Two electrons in LiHe₃⁷⁺, with neighbouring nuclei 0.6 bohr apart

Nuclei of charges 3, 2, 2 and 2 are fixed at the corners of a regular tetrahedron of edge 0.6 bohr. In atomic units and in the continuum, an electron has h = −∇²/2 − Σ Zₖ/rₖ. Bound the lowest level E of H = h₁ + h₂ + 1/r₁₂.

Final and intermediate bounds are rounded outwards (lower ones down, upper ones up). Gaps come from the printed bounds.

1. The united atom. Sharing the kinetic energy and the repulsion as 1/3, 2/9, 2/9, 2/9 makes H an average of ions of charge 9. Their bare ground state has ⟨r₁₂⟩ = 35/144, so Bazley's projection gives E ≥ −81 + min(144/35, 243/8) = −2691/35 ≥ −76.89.

2. The two lowest levels e₁ and e₂ of h. With K = (κ² − ∇²)/2, each 1/rₖ is K/κ on e^(−κrₖ) and at most K/(2κ) on its K-orthogonal complement (Coulomb Sturmians). In K's inner product their normalized overlap is S = (1 + κd)e^(−κd) at distance d. So h's nth level is at least −κ²/2 if Σ Zₖ + λₙ ≤ 2κ, where λₙ is the nth largest eigenvalue of SₖₗZₗ.
At κ = 6.16, S is at most 0.1166 (d = 0.6), and λ₁ is at most the largest row sum with the weights 1, 0.42, 0.42, 0.42:
nucleus 1: 3 + 2.52·0.1166 ≤ 3.294
nuclei 2, 3 and 4: 2 + (4.68·0.1166)/0.42 ≤ 3.300
As 9 + 3.300 ≤ 2·6.16, e₁ ≥ −6.16²/2 ≥ −18.98.
At κ = 5.78, S, rounded up by less than 0.001, is 0.140, and by interlacing λ₂ is at most the largest absolute row sum after removing nucleus 1:
nuclei 2, 3 and 4: 2 + 4·0.140 = 2.56
As 9 + 2.56 ≤ 2·5.78, e₂ ≥ −16.71. Without repulsion, E ≥ −2·18.98 = −37.96.

3. Projecting on the unknown orbital. With Δ = e₂ − e₁, the dipole sum rule limits each coordinate's variance in h's ground state to 1/(2Δ), so ⟨r₁₂⟩ ≤ √(3/Δ) for two electrons in it. Bazley's bound 2e₁ + min(√(Δ/3), Δ) rises with both levels, so their lower bounds may stand in.
E ≥ −2·18.98 + min(√(2.27/3), 2.27) ≥ −37.10.

4. A trial state. Put both electrons in (1 + s)e^(−s) at the centre of charge, with s = 4.6r. Its kinetic energy is (3/14)·4.6², its self-repulsion is (5373/12544)·4.6, and its potential is 4.6·v(s), with v = 1/s − (1/s + 19/14 + 5s/7 + s²/7)e^(−2s).
Charge 3 at distance 0.6√(8/27): s ≤ 1.5024 and v ≥ 0.49622.
Charge 6 at distance 0.6√(11/27): s ≤ 1.7617 and v ≥ 0.46065.
So E ≤ (3/7)·4.6² − 9.2·(3·0.49622 + 6·0.46065) + (5373/12544)·4.6 ≤ −28.08.

Result: −37.10 ≤ E ≤ −28.08. Relative to the trial state's total binding, 28.08, the gaps are 174% (united atom), 35.2% (no repulsion) and 32.1% (sum rule). A Gaussian basis gives e₁ ≈ −15.67 and e₂ ≈ −9.53 (uncertified), with which step 3 would give −29.91.